N-representability conditions along a potential curve: starting from 9 electrons in 6 orbitals of CoH⁻ at 1.55 Å

We compare three geometries.
A. CoH⁻, with its nuclei 1.55 Å apart along z.
B. CoH⁻, with its nuclei 2.05 Å apart along z.
C. CoH⁻, with its nuclei 2.80 Å apart along z.

We keep 9 electrons in 6 localized ROHF/def2-SVP orbitals of the doublet, and freeze the other 20. Filled in the mean field: 1 = dyz(Co), 2 = dxz(Co), 3 = dxy(Co), 4 = s(H). Half filled: 5 = dx²−y²(Co). Empty: 6 = dz²(Co).

H = Σ h_pq E_pq + ½ Σ (pq|rs)(E_pq E_rs − δ_qr E_ps), where E_pq = a_p†a_q + b_p†b_q, and a and b annihilate up and down electrons. Our bounds are for this finite model, defined by these rounded integrals, with h_pq = h_qp, (pq|rs) = (qp|rs) = (rs|pq) and all others zero. All energies are in millihartree. H leaves out the nuclear repulsion and the frozen electrons' energy, which change with the geometry, so only the gaps can be compared between geometries. Each integral is given at A/B/C.
h11 = −6429/−6342/−6249, h22 = −6429/−6342/−6249, h33 = −6388/−6304/−6215, h44 = −3357/−2612/−1974, h55 = −6424/−6338/−6249, h66 = −5985/−6033/−6039, h46 = −996/−701/−399
(11|11) = 962/972/975, (11|22) = 888/896/899, (11|33) = 884/891/894, (11|44) = 383/292/210, (11|55) = 890/897/900, (11|66) = 848/871/888, (22|22) = 962/972/975, (22|33) = 884/891/894, (22|44) = 383/292/210, (22|55) = 890/897/900, (22|66) = 848/871/888, (33|33) = 954/960/963, (33|44) = 364/282/206, (33|55) = 920/926/929, (33|66) = 814/835/851, (44|44) = 552/491/463, (44|55) = 365/282/206, (44|66) = 403/308/219, (55|55) = 968/974/977, (55|66) = 820/841/857, (66|66) = 841/874/903
(12|12) = 37/38/38, (13|13) = 37/37/37, (14|14) = 7/3/1, (15|15) = 37/38/38, (16|16) = 24/24/25, (23|23) = 37/37/37, (24|24) = 7/3/1, (25|25) = 37/38/38, (26|26) = 24/24/25, (34|34) = 2/1/0, (35|35) = 20/21/21, (36|36) = 38/40/41, (45|45) = 2/1/0, (46|46) = 65/33/12, (56|56) = 38/41/42
(11|45) = 3/2/1, (11|46) = 156/111/64, (11|56) = 18/19/19, (22|45) = −3/−2/−1, (22|46) = 156/111/64, (22|56) = −18/−19/−19, (33|46) = 146/104/60, (44|46) = −36/−34/−29, (55|46) = 147/104/61, (66|46) = 144/107/64
(12|34) = −3/−2/−1, (12|36) = −18/−19/−19, (13|24) = 6/3/1, (13|25) = 17/17/17, (13|26) = 9/9/9, (14|15) = −6/−3/−1, (14|16) = 8/5/2, (14|23) = 6/3/1, (15|16) = −9/−9/−9, (15|23) = −17/−17/−17, (16|23) = 9/9/9, (24|25) = 6/3/1, (24|26) = 8/5/2, (25|26) = 9/9/9, (34|36) = 8/6/3, (45|56) = 8/6/3

We want one set of conditions that bounds the energy E of the lowest doublet well at all three geometries. Which are needed where? The variational 2-RDM (two-electron reduced density matrix) lower bound, or bootstrap, is a semidefinite program. Its unknowns are the one- and two-body moments (expectation values), and it minimizes ⟨H⟩ under conditions that the true state meets. The moments that it finds, the minimizer, need not be those of any state. They can be taken real, and averaged over spin rotations and the changes of orbitals' signs that leave H unchanged. For an open shell, averaging over rotations makes the program smaller but the bound weaker. We start with the sum rules ⟨N⟩ = 9, ⟨E_pq N⟩ = 9⟨E_pq⟩ and ⟨S²⟩ = ¾, and with ⟨O†O⟩ ≥ 0 for every O that removes two electrons (the P condition), adds two (Q) or moves one (G). At each step we try further conditions, going on to larger ones, up to a limit, if none gains much. We shortlist them by their results, and from that list keep the cheapest that lowers the largest gap at least three quarters as much as the best.

For orbital 1, say, α1 = a1†a1, β1 = b1†b1, α1′ = 1 − α1, n1 = E11, m1 = 2 − n1, q1 = n1 − 1, and s1 and d1 project on single and double occupation. Numbers are computed in floating point unless they are called proved. Proved bounds are rounded outwards. Unproved energies and gains can be off by 1 in their last digit, as we round them so that they add up. Working uses the printed numbers, an expectation value given without working uses the unrounded moments, and a 0 may be a small number rounded.

The upper bounds come from trial states. Their main configurations are given as the number of electrons in each orbital, with their weights rounded down.
At A, the lowest doublet eigenvector is at −27288.967, with 222210 96.1%, 220212 1.4%, 202212 0.63%, 022212 0.63%, 111222 0.35%, 222012 0.26%.
At B, the lowest doublet eigenvector is at −26313.603, with 222210 91.6%, 220212 2.9%, 111222 2.3%, 202212 1.1%, 022212 1.1%, 202221 0.27%.
At C, the lowest doublet eigenvector is at −25469.008, with 222210 81.7%, 111222 8.7%, 220212 5.1%, 202212 1.8%, 022212 1.8%, 202221 0.29%.

Step 1. P, Q and G leave gaps of 7.538, 15.260 and 24.382.

We look at A. We show a few of the moments, rounded, in units of 10⁻⁴. We mostly pick ones that differ a lot from the trial state's, or that a test below depends on.
moment | meaning | trial state | minimizer
m3 | holes in dxy(Co) | 320 | 2484
q5 | excess electrons in dx²−y²(Co) | 76 | 2314
s5 | dx²−y²(Co) singly occupied | 9924 | 7495
m1n6 | holes in dyz(Co) times electrons in dz²(Co) | 367 | 1367
m3q5 | holes in dxy(Co) times excess electrons in dx²−y²(Co) | 36 | 2467
E63² | a pair from dxy(Co) to dz²(Co) | −2336 | −3405
E65² | a pair from dx²−y²(Co) to dz²(Co) | 0 | −1870
Against the trial state, the minimizer changes the terms of H that move no electrons by +8.98. Among the others, it saves most on moving a pair from dx²−y²(Co) to dz²(Co) (−7.11), then a pair from dxy(Co) to dz²(Co) (−4.06).

To find the numbered tests, we scan thousands of simple inequalities at the minimizer, and pick a few that it breaks, favouring short ones with a large estimated gain.

(1) X = β5 + β6 − α1′ − α2′ − β3′ takes integer values, so X(X − 1) ≥ 0.
⟨½X(X − 1)⟩ = ⟨α1′ + α2′ + β3′ + α1′α2′ + α1′β3′ − α1′β5 − α1′β6 + α2′β3′ − α2′β5 − α2′β6 − β3′β5 − β3′β6 + β5β6⟩ = 357 + 357 + 1242 + 20 + 63 − 318 − 343 + 63 − 318 − 343 − 1237 − 361 + 657 = −161, which is impossible. The trial state gives 40. Mixing in 161/201 ≈ 80% of the trial state would repair it, so alone it can close at most that much of the gap.

We look at B. The unit is now 10⁻³.
moment | meaning | trial state | minimizer
m3 | holes in dxy(Co) | 83 | 471
n6 | electrons in dz²(Co) | 161 | 561
s5 | dx²−y²(Co) singly occupied | 971 | 552
q5n6 | excess electrons in dx²−y²(Co) times electrons in dz²(Co) | 53 | 235
E65² | a pair from dx²−y²(Co) to dz²(Co) | 0 | −376
Against the trial state, the minimizer changes the terms of H that move no electrons by +14.82. Among the others, it saves most on moving a pair from dx²−y²(Co) to dz²(Co) (−15.40), then an electron from dx²−y²(Co) to dz²(Co) (−4.81), then a pair from dyz(Co) to dxz(Co) (−4.70).

(2) An orbital that is empty or doubly occupied acts as a spin ½ (Anderson's pseudospin), which adding a pair flips. W = ¼[(n5 − 1)(n6 − 1) − (E56² + E65²)] is a product of the pseudospins of dx²−y²(Co) and dz²(Co). It is ¼ or −¾ if neither is singly occupied, and otherwise 0. So W ≤ ¼(1 − s5).
⟨¼(1 − s5) − W⟩ = ⟨¼ + ¼ q5 − ¼ s5 − ¼ q5n6 + ½ E65²⟩ = 250 + ¼(327) − ¼(552) − ¼(235) + ½(−376) = −53, which is impossible. The trial state gives 1.4.

We look at C.
moment | meaning | trial state | minimizer
n6 | electrons in dz²(Co) | 358 | 843
s5 | dx²−y²(Co) singly occupied | 906 | 482
m1n6 | holes in dyz(Co) times electrons in dz²(Co) | 256 | 481
m2n6 | holes in dxz(Co) times electrons in dz²(Co) | 256 | 481
E65² | a pair from dx²−y²(Co) to dz²(Co) | 0 | −418
Against the trial state, the minimizer changes the terms of H that move no electrons by +4.99. Among the others, it saves most on moving a pair from dx²−y²(Co) to dz²(Co) (−17.57), then a pair from dyz(Co) to dxy(Co) (−6.56), then a pair from dxz(Co) to dxy(Co) (−6.56).

(3) X = α6 + β6 − α1′ − α2′ takes integer values, so X(X − 1) ≥ 0.
⟨½X(X − 1)⟩ = ⟨α1′ + α2′ + α1′α2′ − α1′α6 − α1′β6 − α2′α6 − α2′β6 + α6β6⟩ = 126 + 126 + 6 − 125 − 116 − 125 − 116 + 159 = −65, which is impossible. The trial state gives 80. So alone it can close at most 65/145 ≈ 45% of the gap.

(4) W = ¼[(n5 − 1)(n6 − 1) − (E56² + E65²)] is a product of the pseudospins of dx²−y²(Co) and dz²(Co). It is ¼ or −¾ if neither is singly occupied, and otherwise 0. So W ≤ ¼(1 − s6).
⟨¼(1 − s6) − W⟩ = ⟨¼ + ¼ q5 − ¼ n6 + ½ d6 − ¼ q5n6 + ½ E65²⟩ = 250 + ¼(241) − ¼(843) + ½(159) − ¼(301) + ½(−418) ≈ −105, which is impossible. The trial state gives 227.

Erdahl's T1 condition is ⟨O†O + OO†⟩ ≥ 0 for any sum O of products of three annihilators. The three-body terms cancel. T2 is like T1, but for products of a creator followed by two annihilators. T2′ extends T2 by letting each of its two squares add its own single annihilators, on any of the same orbitals, to O. Braces limit O to some orbitals. Doublet or quartet limits O to that spin. We can ask that a few orbitals have a positive reduced density matrix, with only the electron numbers and spins that the other orbitals can complete. Its higher moments are new unknowns, shared with any other condition on those orbitals.
A condition's cost is its number of Lagrange multipliers: one for an equation or inequality, and r(r + 1)/2 for each spin block with r rows, which makes 2034 for P, Q and G. Its gain is the rise in the bound when we add it and solve again.
To search for good orbitals for a type of condition, we estimate the gains of many choices at one geometry, solve with up to three of the most promising, and list the best at that geometry. Other candidates may just take the orbitals of a numbered test. In all we solve with 23 conditions, and list 13. From a long list like this one we also drop some at random, but never the best of all at that geometry.
condition | cost | gain at A | gain at B | gain at C | largest gap
(1) alone | 1 | 0.474 | 0.000 | 0.000 | 24.382
(3) alone | 1 | 0.000 | 0.036 | 0.565 | 23.817
density matrix of {5,6} | 14 | 1.613 | 2.247 | 2.676 | 21.706
(2) for every choice of orbitals | 30 | 0.000 | 0.140 | 2.873 | 21.509
(4) for every choice of orbitals | 30 | 0.000 | 0.140 | 2.873 | 21.509
quartet T2 on {1,5,6} | 45 | 0.171 | 0.149 | 0.108 | 24.274
density matrix of {1,2,6} | 70 | 0.040 | 0.044 | 0.764 | 23.618
T2′ on {5,6} | 81 | 0.297 | 1.029 | 2.183 | 22.199
quartet T1 | 210 | 0.000 | 0.000 | 0.000 | 24.382
quartet T2 on {1,4,5,6} | 300 | 0.340 | 0.208 | 0.117 | 24.265
T2 on {3,5,6} | 423 | 0.322 | 0.614 | 3.955 | 20.427
T2′ on {3,5,6} | 606 | 3.359 | 7.340 | 7.141 | 17.241
T1 on {1,2,3,5,6} | 875 | 2.463 | 3.178 | 2.754 | 21.628
We keep T2′ on {3,5,6}, and the gaps become 4.179, 7.920 and 17.241.

Step 2. The largest gap is at C.
moment | meaning | trial state | minimizer
m1 | holes in dyz(Co) | 131 | 558
m2 | holes in dxz(Co) | 131 | 558
n6 | electrons in dz²(Co) | 358 | 1114
s5 | dx²−y²(Co) singly occupied | 906 | 470
E21E63 | electrons from dyz(Co) to dxz(Co) and from dxy(Co) to dz²(Co) | 0 | 262

We solve with 16 conditions, and list 8.
condition | cost | gain at A | gain at B | gain at C | largest gap
T1 on {1,2,3,4} | 220 | 0.000 | 0.000 | 0.000 | 17.241
quartet T2 on {1,4,5,6} | 300 | 0.265 | 0.031 | 0.023 | 17.218
doublet T2 on {1,5,6} | 378 | 0.079 | 0.021 | 0.348 | 16.893
density matrices of {1,2,5,6} and {1,3,5,6} | 594 | 3.255 | 4.897 | 6.473 | 10.768
T2′ on {2,5,6} | 606 | 0.515 | 0.541 | 1.864 | 15.377
doublet T2 on {1,2,5,6} | 2080 | 1.061 | 0.595 | 1.604 | 15.637
all of T1 | 2695 | 0.482 | 0.073 | 0.000 | 17.241
T2′ on {1,2,5,6} | 2928 | 1.224 | 1.203 | 2.860 | 14.381
We keep the density matrices of {1,2,5,6} and {1,3,5,6}, and the gaps become 0.924, 3.023 and 10.768.

Step 3. The largest gap is at C. The unit is now 10⁻⁴.
moment | meaning | trial state | minimizer
n6 | electrons in dz²(Co) | 3581 | 13673
q5 | excess electrons in dx²−y²(Co) | 935 | 7334
s5 | dx²−y²(Co) singly occupied | 9065 | 1772
E12E63 | electrons from dxz(Co) to dyz(Co) and from dxy(Co) to dz²(Co) | 0 | 3585
E21E63 | electrons from dyz(Co) to dxz(Co) and from dxy(Co) to dz²(Co) | 0 | 3577

Three sets in braces give the orbitals for each of O's three factors.
We solve with 9 conditions, and list 6.
condition | cost | gain at A | gain at B | gain at C | largest gap
quartet T1 | 210 | 0.000 | 0.000 | 0.000 | 10.768
density matrix of {1,2,3,6} | 297 | 0.394 | 2.498 | 8.174 | 2.594
doublet T2 on {1,2,3,6}†{1,2,3}{1,2,3} | 666 | 0.000 | 0.000 | 0.348 | 10.420
T2′ on {1,2,3,6}†{1,3}{1,2,3} | 898 | 0.000 | 0.000 | 1.714 | 9.054
all of T1 | 2695 | 0.000 | 0.032 | 0.108 | 10.660
T2′ on {1,2,3,5,6}†{1,2,3}{1,2,3,5,6} | 7705 | 0.192 | 0.632 | 4.740 | 6.028
We keep the density matrix of {1,2,3,6}, and the gaps become 0.530, 0.525 and 2.594.

The non-parallelity error, the largest gap less the smallest, has gone from 16.844 to 2.069. For comparison, P, Q and G would leave 4.675, 12.067 and 21.625 with all of T1 at a cost of 2695, or 0.500, 1.963 and 4.645 with all of T2′ at a cost of 30201.

For the member of the multiplet with Sz = S, which S₊ annihilates, instead of the average over rotations, P, Q and G alone would cost 5772 and leave an energy gap of 3.033 at A, 8.991 at B and 17.283 at C.

For the conditions that we kept, the Lagrange multipliers write H as a constant plus terms with nonnegative expectation values (a sum-of-squares certificate, too long to print). Rounding them and the trial states, checking in exact arithmetic and rounding the result outwards proves −27289.497 ≤ E(A) ≤ −27288.966, −26314.128 ≤ E(B) ≤ −26313.602 and −25471.603 ≤ E(C) ≤ −25469.008.
Evaluating the certificate in the trial state shows where the remaining gap at C is, rounded so as to add up: 1.392 in Q, 0.010 in G, 1.144 in the density matrices of {1,2,5,6} and {1,3,5,6} and 0.048 in the density matrix of {1,2,3,6}. The other conditions have under 0.001 each.